CH₃ torsion in 2-bromopropene: the A–E splitting

The CH₃ group of 2-bromopropene (SMILES C=C(C)Br) turns about its C–C bond. In cm⁻¹, on 2π-periodic functions,

H = −5.4 d²/dφ² + V, V = 941(1 − cos 3φ)/2 − 8(1 − cos 6φ)/2.

V was fitted to MP2/def2-TZVP energies along a relaxed scan, and F = 5.4 comes from the reduced moment of inertia; the rounded numbers define H.

H mixes the waves exp(imφ) only within a class of m modulo 3. Let E_A and E_E be the lowest levels for m ≡ 0 and m ≡ 1, and bound δ = E_E − E_A. All claims are about this model, not about experiment.

Bounds, including derived ones, are rounded outwards (lower ones down, upper ones up). Widths, ratios and the difference of two Ritz values come from the printed numbers.

With c = cos 3φ, V = 462.5 − 470.5c + 8c² ≥ 0. The positive function exp(bc) has local energy Hψ/ψ = V + 48.6(bc − b²(1 − c²)). At b = 2.04 that is 260.2462 − 371.356c + 210.2538c², least at c = 0.883, so by Barta's inequality both levels are at least 96.27.

In plane waves the diagonal is 5.4m² + 466.5, and m is coupled to m ± 3 by −235.25 and to m ± 6 by 2. For E_E keep the 5 waves m = −5, −2, 1, 4, 7, whose diagonal entries are 601.5, 488.1, 471.9, 552.9, 731.1. The lowest eigenvector of this block is about (0.267, 0.563, 0.639, 0.422, 0.158), and gives E_E ≤ 110.9.

Since V ≥ 0 and E_E ≤ 110.9, on the omitted waves H − E_E is at least the diagonal matrix 5.4m² − 110.9, which is 234.7 at m = −8, 429.1 at m = 10, 542.5 at m = −11 and 801.7 at m = 13, and larger beyond. Eliminating them (a Schur complement) therefore takes at most Σₘ H_am H_mb/(5.4m² − 110.9) from the block, as a matrix in a and b. The corners lose 235.25²/234.7 + 2²/542.5 = 235.81 at m = −5 and 235.25²/429.1 + 2²/801.7 = 128.98 at m = 7; the off-diagonal entries beside them lose −2.00 and −1.10, and the diagonal loses 0.0170 at m = −2 and 0.00932 at m = 4. With 78.3 subtracted from its diagonal, the lowered block has the positive pivots 287.4, 220.5, 146.0, 102.4, 2.8. So E_E ≥ 78.3.

Keeping more waves of least |m| in each class gives (fewer than 3 do not bound δ, and are left out):

waves | E_A | E_E | δ | width/final δ | time
3 | [−1076, 159] | ≤ 162.2 | no bound | – | 5 ms
5 | [90.0, 109.3] | [78.3, 110.9] | [−31, 21] | 1100000 | 20 ms
7 | [101.92, 102.72] | [101.6, 103.0] | [−1.2, 1.1] | 47000 | 30 ms
9 | [102.252, 102.273] | [102.246, 102.285] | [−0.027, 0.033] | 1200 | 50 ms
11 | [102.25867, 102.25895] | [102.25863, 102.25927] | [−0.00032, 0.00060] | 19 | 80 ms
13 | [102.2587339, 102.2587361] | [102.2587824, 102.2587884] | [4.63×10⁻⁵, 5.45×10⁻⁵] | 0.17 | 90 ms
15 | [102.2587342937, 102.2587343033] | [102.258783550, 102.258783582] | [4.9246×10⁻⁵, 4.9289×10⁻⁵] | 0.00087 | 100 ms
17 | [102.25873429499, 102.25873429503] | [102.25878355471, 102.25878355482] | [4.925968×10⁻⁵, 4.925983×10⁻⁵] | 3.0×10⁻⁶ | 200 ms

With 3 waves the omitted floor, 135 at |m| = 5, is not above the rounded upper bound 162.2, so E_E has no Schur bound. Barta's bound misses E_A by 6.0, or 120000 times δ, and the Schur bound overtakes it with 7 waves. The two levels' brackets separate with 13 waves. The difference of two Ritz values is no bound: with 11 waves it is 0.00032. For 2-bromopropene the splitting is 1.4767 to 1.4768 MHz, 9.12×10⁻⁶ of the free rotor's value 5.4 cm⁻¹.

Changing one thing at a time:

change | waves | E_A | δ | lower end/4.925968×10⁻⁵
CD₃ (F = 2.78) | 21 | [73.963, 73.964] | [4.305×10⁻⁸, 4.306×10⁻⁸] | 0.000874
CT₃ (F = 1.9) | 25 | [61.358, 61.359] | [2.370×10⁻¹⁰, 2.371×10⁻¹⁰] | 4.81×10⁻⁶
cos 6φ term dropped | 17 | [103.79, 103.80] | [4.62406×10⁻⁵, 4.62410×10⁻⁵] | 0.939
coefficient 941 lowered to 800 | 15 | [93.808, 93.809] | [0.0001716, 0.0001717] | 3.48
coefficient 941 raised to 1100 | 17 | [111.04, 111.05] | [1.328×10⁻⁵, 1.329×10⁻⁵] | 0.270

Without the term in cos 6φ H is Mathieu's operator with q = 941/48.6 ≈ 19.3621. The deep-well formula 291.6·√(2/π)·q^(3/4)·exp(−4√q) gives 4.875×10⁻⁵, which is 1.05 times the certified 4.62406×10⁻⁵.

Gaps and ratios use the printed bounds unless stated. Intermediate decimals and uncertified values are each rounded from full precision. The final splitting is the row with 17 waves.